The Ising ferromagnet in a field on the star (3.12.12) lattice, from its Lee–Yang zeros

The infinite star (3.12.12) lattice has sites A to F in each cell (r₁,r₂). The bonds are A–B, A–C, A–F(0,−1), B–C, B–E(−1,0), C–D, D–E, D–F, E–F and their translates, where a bare letter means cell 0. Relative to all spins up, each bond of unlike spins has weight u = e^(−2βJ) = 1/4, and each down spin z = e^(−2βh) = 1/2. Bound p = lim (ln Z)/N per site.

Bounds, including that on the zeros' angle, are rounded outwards (lower ones down, upper ones up). Gaps come from the printed numbers.

By Lee and Yang all zeros lie at z = e^(iθ), so p is the mean of g(x) = ½ ln(1/4 + (1/2)x) over x = 2 − 2cos θ in [0, 4], and g's derivatives alternate in sign. The cluster expansion p = Σ bₖzᵏ gives cₖ = ⟨cos kθ⟩ = −k bₖ, and then ⟨x⟩ = 2 − 2c₁, ⟨x²⟩ = 6 − 8c₁ + 2c₂, and so on.

A cell has six sites of coordination 3, nine bonds, two triangles and no four-rings. Expanding the density of down spins on Weitz's tree of self-avoiding walks gives:
b₁ = u³, so c₁ = −1/64
b₂ = (3/2)u⁴ − 2u⁶, so c₂ = −11/1024
b₃ = (1/3)u³ + 2u⁵ − 8u⁷ + 6u⁹, so c₃ ≈ −0.02009
b₄ = u⁴ + u⁶ − (87/4)u⁸ + 41u¹⁰ − (43/2)u¹², so c₄ ≈ −0.01543
b₅ = 3u⁵ − 8u⁷ − 40u⁹ + 171u¹¹ − 211u¹³ + (426/5)u¹⁵, so c₅ ≈ −0.01163
b₆ = (1/2)u⁴ + (17/3)u⁶ − 43u⁸ − 9u¹⁰ + 506u¹² − 1197u¹⁴ + 1097u¹⁶ − (1081/3)u¹⁸, so c₆ ≈ −0.01619
The next cₖ are about −0.0127, −0.0105, −0.0128, −0.0105, −0.00924, −0.0103, −0.00886, −0.00809.

For k = 0, 1, …, the moments mₖ = ⟨xᵏ⟩ begin 1, 65/32, 3125/512, 1335625/65536, then about 71.4390, 257.507. The means of (4 − x)xᵏ begin 63/32, 1035/512, 264375/65536, then about 10.0811, 28.2489. These means, and the rules and series below, use the unrounded cₖ.

A Gauss, Radau or Lobatto rule replaces the spectrum by a few weighted nodes with the same moments up to order K, fixing none, one or both ends of x's range as nodes. The others are the roots of a polynomial that is orthogonal under the weight which vanishes at those ends. The rule integrates a Hermite interpolant of g, whose remainder has one sign, so rules with a node at 0 give lower bounds and the others upper bounds.
K = 1: Lobatto gives (63/128) g(0) + (65/128) g(4) ≈ −0.3412 + 0.2059, so p ≥ −0.136.
   Gauss gives g(65/32), so p ≤ 0.118.
K = 2: Radau gives (81/250) g(0) + (169/250) g(625/208) ≈ −0.225 + 0.190, so p ≥ −0.035.
   Radau gives (49/74) g(115/112) + (25/74) g(4) ≈ −0.089 + 0.137, so p ≤ 0.048.
K = 3: Lobatto gives 0.23894 g(0) + 0.505374 g(1.9956) + 0.255684 g(4) ≈ −0.16562 + 0.05594 + 0.10367, so p ≥ −0.007.
   Gauss, from the roots of 6144x² − 24800x + 12875, gives 0.4954 g(0.6119) + 0.5046 g(3.425) ≈ −0.145 + 0.170, so p ≤ 0.025.
K = 4: Radau, from the roots of 210944x² − 1054752x + 1052875, gives 0.1880 g(0) + 0.4055 g(1.378) + 0.4065 g(3.622) ≈ −0.1303 − 0.0128 + 0.1470, so p ≥ 0.003.
   Radau, from the roots of 2725888x² − 8266400x + 2902375, gives 0.39449 g(0.4053) + 0.40116 g(2.627) + 0.20435 g(4) ≈ −0.156 + 0.090 + 0.083, so p ≤ 0.017.
K = 5: Lobatto, from the roots of 3396608x² − 13599856x + 10200875, gives 0.15423 g(0) + 0.33914 g(0.9997) + 0.33573 g(3.004) + 0.17090 g(4) ≈ −0.1069 − 0.0488 + 0.0941 + 0.0693, so p ≥ 0.0077.
   Gauss, from the roots of 96075776x³ − 579256320x² + 878594400x − 207171125, gives 0.32650 g(0.28780) + 0.33451 g(2.0056) + 0.33899 g(3.7358) ≈ −0.1521 + 0.0377 + 0.1272, so p ≤ 0.0128.

Gaps are relative to the last row's midpoint, p ≈ 0.0104, and some odd K are skipped.
K | p ≥ | p ≤ | gap/p
6 | 0.0092 | 0.0115 | 22%
7 | 0.00987 | 0.01083 | 9.2%
8 | 0.01015 | 0.01058 | 4.1%
10 | 0.010327 | 0.010414 | 0.84%
12 | 0.010362 | 0.010381 | 0.18%
14 | 0.0103699 | 0.0103739 | 0.038%
These rules and 14 exact moments took 0.2 s. Up to K = 3 the lower rules don't beat the trivial p ≥ 0. The cluster expansion begins with about 0.007813 + 0.001343 + 0.0008370 + 0.0002410 ≈ 0.01023. Over a range of z, until the bounds grow wide, K = 8 gives:
z | p ≥ | p ≤
1/10 | 0.001623 | 0.001624
1/4 | 0.004364 | 0.004366
1/2 | 0.01015 | 0.01058

The magnetization is M = ⟨(3/4)/(1/4 + (1/2)x)⟩. That function's derivatives have the opposite signs, so the K = 14 rules swap sides and give 0.97039 ≤ M ≤ 0.97052. The lowest node of the upper rule for p, x = 0.0515, proves that zeros come within 0.228 radians of z = 1.